Consistent marginals for the spin-1 Heisenberg bond-alternating chain with rhombic anisotropy and a staggered field along x

Each cell n ∈ ℤ has spins aₙ and bₙ of length 1 (ħ = 1), and

H = Σₙ [aₙ·bₙ + 2 bₙ·aₙ₊₁ − [(aˣₙ)² − (aʸₙ)²] − [(bˣₙ)² − (bʸₙ)²] + 0.25 aˣₙ − 0.25 bˣₙ].

Bound the ground-state energy per cell, e, by requiring a cluster's density matrix to look translation invariant.

Gaps and percentages come from the printed, rounded numbers, unless stated otherwise.

On the consecutive sites a₁, b₁, a₂, b₂ (written a₁…b₂), sharing each term equally among its copies gives

K = (1/2) (a₁·b₁ + a₂·b₂) + 2 b₁·a₂ − (1/2) [(aˣ₁)² − (aʸ₁)² + (aˣ₂)² − (aʸ₂)² + (bˣ₁)² − (bʸ₁)² + (bˣ₂)² − (bʸ₂)²] + (1/8) (aˣ₁ + aˣ₂) − (1/8) (bˣ₁ + bˣ₂),

whose translates add up to H. The lowest of the 81 levels of K is −5.69302. So e ≥ −5.694 (bounds are verified and rounded outwards). Averaged over translations, the true state has the same reduced density matrix (marginal) on a₁b₁ and a₂b₂, and minimizing ⟨K⟩ under that condition raises the bound to −5.324. To see what matters, each row below requires one more operator to have the same mean on all its copies in the cluster. Each was picked for its gain and simplicity, from up to 13 tried at that step.

operator | copies' means in the previous optimal density matrix | e ≥ | part of the full gain so far | lost if only this row is dropped (from unrounded values)
(aˣₙ)² | 0.98, 0.82 | −5.532 | 44% | under 0.1%
(bˣₙ)² − (bʸₙ)² | 0.34, 0.72 | −5.428 | 72% | 34%
bˣₙ | 0.72, 0.92 | −5.367 | 88% | 11%
(aˣₙ)² − (aʸₙ)² | 0.52, 0.40 | −5.347 | 94% | 11%
aˣₙ | −0.85, −0.76 | −5.325 | 99.7% | 6%

The multipliers of these conditions add terms that cancel between translates. Rounded, they give the certificate

K′ = 0.5 a₁·b₁ + 0.5 a₂·b₂ + 2 b₁·a₂ − [(aˣ₂)² − (aʸ₂)²] − [(bˣ₁)² − (bʸ₁)²] − 0.25 aˣ₁ + 0.5 aˣ₂ − 0.5 bˣ₁ + 0.25 bˣ₂.

The multiplier of (aˣₙ)² rounds to zero. The lowest of the 81 levels of K′ is −5.3307. So e ≥ −5.331. The last row's −5.325 uses the multipliers before rounding, and the full −5.324 uses all the conditions, in separate certificates.

Matrix-product states of bond dimension χ give e ≤ −5.211 (χ = 2), −5.2737 (χ = 4) and −5.2747 (χ = 8 to 32). The best product state found has −4.5769, so the correlation energy is about 0.6978. The table's three lower bounds impose no condition, equal means for the terms of H, and equal marginals. The gap from the third to −5.2747 is given relative to the correlation energy.

best cluster tried of each length | states | no condition | terms of H | marginals | gap | time
a₁b₁a₂ | 27 | −5.579 | −5.461 | −5.460 | 27% | 0.3 s
a₁…b₂ | 81 | −5.694 | −5.325 | −5.324 | 7.1% | 0.07 s
a₁…a₃ | 243 | −5.438 | −5.286 | −5.2820 | 1.0% | 1 s

Hence −5.2820 ≤ e ≤ −5.2747. The lower bound comes from the marginals on a₁…a₃, by a separate certificate that is not printed. On a₁…a₃, operators outside H close 35% of the gap left at −5.286.

uncertified mean | optimum on 4 spins | on 5 | trial state
aₙ·bₙ | −1.091 | −1.050 | −1.038
bₙ·aₙ₊₁ | −1.498 | −1.462 | −1.459
(aˣₙ)² − (aʸₙ)² | 0.423 | 0.443 | 0.445
(bˣₙ)² − (bʸₙ)² | 0.423 | 0.442 | 0.445
aˣₙ | −0.779 | −0.844 | −0.857
bˣₙ | 0.779 | 0.843 | 0.857
(aˣₙ)² | 0.888 | 0.903 | 0.907

The optimum has entropy under 0.01 bits on a₁…b₂ but 1.23 on a₁b₁, a drop that no translation-invariant state can have. On a₁…a₃ the drop is 0.21 bits.

With coefficient g on O = −aˣₙ + bˣₙ, equal marginals within a₁…a₃ and freshly optimized trial states with χ ≤ 16 give:

g | e ≥ | e ≤ | product state | gap | ⟨O⟩ at the optimum | in the trial state
−0.125 | −5.078 | −5.063 | −4.330 | 2.0% | 1.561 | 1.657
−0.25 | −5.2820 | −5.2747 | −4.5769 | 1.0% | 1.688 | 1.714
−0.375 | −5.4964 | −5.4914 | −4.8240 | 0.75% | 1.738 | 1.751
−0.5 | −5.7158 | −5.7121 | −5.0714 | 0.58% | 1.771 | 1.779
−0.75 | −6.1644 | −6.1621 | −5.5666 | 0.39% | 1.814 | 1.818